Ising square-lattice fragment of seven spins with a mode that stretches one bond and shortens another

With Pauli matrices X, Y, Z, and no cut-off on the quanta, whose energy is the unit,
H = h + a†a + gV(a + a†), g = 1,
h = 0.25(X₁ + X₂ + X₃ + X₄ + X₅ + X₆ + X₇) − 0.25(Z₁Z₂ + Z₂Z₃ + Z₂Z₇ + Z₃Z₄ + Z₃Z₆ + Z₄Z₅ + Z₅Z₆),
V = −Z₁Z₂ + Z₂Z₇.
Enclose the lowest energy E.

Bounds are rounded outwards (lower ones down, upper ones up). Gaps come from the printed numbers.

h has the lowest level −2.285. With |A|² = A†A, dropping |a + gV|² leaves h − V² ≥ −5.698, where
V² = 2 − 2Z₁Z₇.
The bound ignores the commutators
C = [h, V] = 0.5i(Y₁Z₂ + Z₁Y₂ − Y₂Z₇ − Z₂Y₇),
D = [V, C] = −X₁ − X₇ − 2X₂ + 2Z₁X₂Z₇,
C†C = 1 + 0.5(X₁X₂ − Y₁Y₇ − Z₁Z₇ + X₂X₇).

Eigenstates have ⟨[H, Va]⟩ = ⟨(C − V)a − gV²⟩ = 0. Adding cg times this and its adjoint turns the square into |a + g(1 − c)V − gcC|², and leaves h − g²[(1 + c²)V² − c(1 − c)D + c²C†C]. Its lowest level, a lower bound on E for any c, is at least −5.632 at c = 0.02, −5.605 at 0.03, −5.564 at 0.05, −5.609 at 0.1 and −5.779 at 0.15 (near the best of eleven values tried, 60 ms in all). For c = 0.05 the operator is
h − 1.0025V² + 0.0475D − 0.0025C†C = −2.0075 + 0.2025(X₁ + X₇) + 0.155X₂ + 0.25(X₃ + X₄ + X₅ + X₆) − 0.00125(X₁X₂ − Y₁Y₇ + X₂X₇) − 0.25(Z₁Z₂ + Z₂Z₃ + Z₂Z₇ + Z₃Z₄ + Z₃Z₆ + Z₄Z₅ + Z₅Z₆) + 2.00625Z₁Z₇ + 0.095Z₁X₂Z₇.

The adiabatic bound works with the coordinate q = (a + a†)/2 instead. The zero-point energy of an oscillator of frequency κ gives a†a ≥ (1 − κ²)q² − (1 − κ)/2, and what is left can be minimized at each q. The lowest level of h + 2qV is concave in q, so it lies above its chords, and its slope is at most 4 in size. At q = 0, ±0.4, …, ±2.4 it is at least −2.286, −3.197, −4.739, −6.322, −7.914, −9.509, −11.105. With κ = 0.05 the worst piece is −1.534 − 3.9875q + 0.9975q² − 0.475, at q ≈ 1.999, so E ≥ −5.995. A finer and wider grid gives −5.994 at κ = 0.05, and a coherent state at q = 2 gives E ≤ −5.508.

Ritz gives −3.197 with 1 quantum, −3.988 with 2, −4.890 with 4, −5.449 with 8 and −5.509519 with 16. From below, E ≥ x if every 128×128 pivot Fₙ = h + n − x − (n + 1)g²VFₙ₊₁⁻¹V is positive, where a completed square shows Fₙ ≥ n/2 for large n. With that and Ritz at 35 quanta, E is in [−5.5095303, −5.5095302] (0.5 s). Relative to the shift from h's level (≈ 3.22) the gaps are 5.9% (square), 1.7% (commutator) and 15% (adiabatic).

uncertified means | h | V² | D | C†C
lowest level at c = 0 | −1.76 | 3.94 | 3.66 | 1.20
at c = 0.05 | −1.70 | 3.96 | 2.23 | 1.10
Ritz state, with ⟨a†a⟩ ≈ 4.0 | −1.53 | 3.99 | 0.27 | 1.51

As g varies, with the lower bounds on the left:
g | square | commutator (c) | adiabatic (κ) | E | coherent state
0.25 | −2.380 | −2.356 (0.25) | −2.411 (0.75) | [−2.333, −2.332] | −2.285
0.5 | −2.869 | −2.765 (0.2) | −3.011 (0.25) | [−2.665, −2.664] | −2.575
0.75 | −3.996 | −3.857 (0.1) | −4.247 (0.1) | [−3.782, −3.781] | −3.773
1 | −5.698 | −5.564 (0.05) | −5.994 (0.05) | [−5.510, −5.509] | −5.508
1.5 | −10.664 | −10.517 (0.03) | −10.995 (0.05) | [−10.498, −10.497] | −10.497
2 | −17.651 | −17.526 (0.02) | −17.994 (0) | [−17.494, −17.493] | −17.493